Free energy of a mixed-spin Heisenberg cluster on an open chain of 4

Quantum spins a, c of size 5/2 and b, d of size 1/2 have H = ΣJ S·S′ = a·b + c·d + 3 b·c. With ħ and Boltzmann's constant 1, bound F = −T ln Z at T = 2.

Bounds are rounded outwards (lower ones down, upper ones up), and the gaps between them come from the printed numbers.

There are 6² × 2² = 144 states. With X = S(S + 1) = 35/4 and 3/4, the means mₙ of Hⁿ over them are m₁ = 0, m₂ = ΣJ²XX′/3 = (2×(3/4)×(35/4) + 9×(3/4)×(35/4))/3 = 385/16 and, with no triangles, m₃ = −ΣJ³XX′/6 = −(2×(3/4)×(35/4) + 27×(3/4)×(35/4))/6 = −1015/32. Exact integer traces give the next ones as 221025/256, −610925/256, 155721265/4096, −1293488385/8192.

Adding angular momenta, a·b ≥ −7/4, 3 b·c ≥ −21/4 and c·d ≥ −7/4, so H ≥ −35/4. Parallel spins give the ceiling 25/4.

Z/144 is the mean over the spectrum of φ(x) = exp(−(1/2)x), whose derivatives alternate in sign. A Gauss, Radau or Lobatto rule replaces the spectrum by a few weighted nodes with the same first K moments. It fixes none, one or both of those two ends as nodes, and the others are the roots of an orthogonal polynomial. By Hermite's remainder it overestimates Z if it has a node at −35/4, and otherwise underestimates it.
K = 2: Radau gives (11/46) φ(−35/4) + (35/46) φ(11/4) ≈ 19.00 + 0.19, so F ≥ −15.849.
   Radau gives (125/202) φ(−77/20) + (77/202) φ(25/4) ≈ 4.242 + 0.017, so F ≤ −12.837.
K = 3: Lobatto gives (409/2628) φ(−35/4) + 0.5454 φ(−13/14) + (721/2412) φ(25/4) ≈ 12.36 + 0.87 + 0.01, so F ≥ −15.107.
   Gauss, from the roots of 176x² + 232x − 4235, gives 0.43342 φ(−5.6085) + 0.5666 φ(4.290) ≈ 7.158 + 0.066, so F ≤ −13.894.
K = 4: Radau, from the roots of 1648x² − 1376x − 29897, gives (697/7737) φ(−35/4) + 0.40724 φ(−3.8622) + 0.5027 φ(4.697) ≈ 7.156 + 2.809 + 0.048, so F ≥ −14.548.
   Radau, from the roots of 6544x² + 26368x − 89159, gives 0.35998 φ(−6.2198) + 0.4338 φ(2.190) + 0.2062 φ(25/4) ≈ 8.070 + 0.145 + 0.009, so F ≤ −14.153.
K = 5: Lobatto, from the roots of 69008x² + 138280x − 1069995, gives 0.05665 φ(−35/4) + 0.36062 φ(−5.0651) + 0.4139 φ(3.061) + 0.1688 φ(25/4) ≈ 4.500 + 4.539 + 0.090 + 0.007, so F ≥ −14.365.
   Gauss, from the roots of x³ + 1.9999x² − 33.244x − 16.404, gives 0.2984 φ(−6.637) + 0.2876 φ(−0.4828) + 0.4140 φ(5.120) ≈ 8.241 + 0.366 + 0.032, so F ≤ −14.252.
K = 6: Radau, from the roots of x³ − 1.529x² − 30.30x + 47.61, gives 0.04406 φ(−35/4) + 0.3360 φ(−5.521) + 0.2958 φ(1.575) + 0.3241 φ(5.475) ≈ 3.500 + 5.311 + 0.135 + 0.021, so F ≥ −14.327.
   Radau, from the roots of x³ + 6.945x² − 13.32x − 83.78, gives 0.2061 φ(−7.174) + 0.2528 φ(−3.305) + 0.3929 φ(3.534) + 0.1482 φ(25/4) ≈ 7.445 + 1.320 + 0.067 + 0.007, so F ≤ −14.297.

Twenty traces took <0.01 s. Gaps are relative to −T ln 144 − F, which is 4.37 at the last row's midpoint.
K | F ≥ | F ≤ | gap
6 | −14.327 | −14.297 | 0.69%
7 | −14.3130 | −14.3066 | 0.15%
8 | −14.3091 | −14.3079 | 0.027%
9 | −14.30840 | −14.30822 | 0.0041%
10 | −14.308327 | −14.308299 | 0.00064%
11 | −14.3083124 | −14.3083082 | 9.6×10⁻⁵%
For the lower bound at K = 6, the floor −7.97 from a certified diagonalization gives −14.316.

Lieb's coherent-state bounds put Z/144 between those of classical spins of lengths S and S + 1. On this tree they are products of sinh(u)/u over bonds, where u is |J|/T times the two lengths. The shorter spins have u = 5/8 (×2), 15/8 and the longer ones 21/8 (×2), 63/8, so −24.03 ≤ F ≤ −11.25.

The susceptibility has χT = tr M²e^(−H/T)/Z, with M = ΣSᶻ. The same rules bound that trace, on the spectrum weighted by M², and it is divided by the opposite bound on Z. The mean of M² over all states is ΣX/3 = 19/3, that of M²H is (2/9)ΣJXX′ = 175/24, and higher powers of H give 2065/12, 33425/384, 4769765/768, −21902125/6144. With K = 12:
T | F ≥ | F ≤ | χT ≥ | χT ≤
8 | −41.270 | −41.269 | 5.632 | 5.633
4 | −22.673 | −22.672 | 5.374 | 5.375
2 | −14.309 | −14.308 | 5.377 | 5.378
1 | −10.682 | −10.681 | 5.598 | 5.602
1/2 | −9.18 | −9.15 | 5.94 | 6.26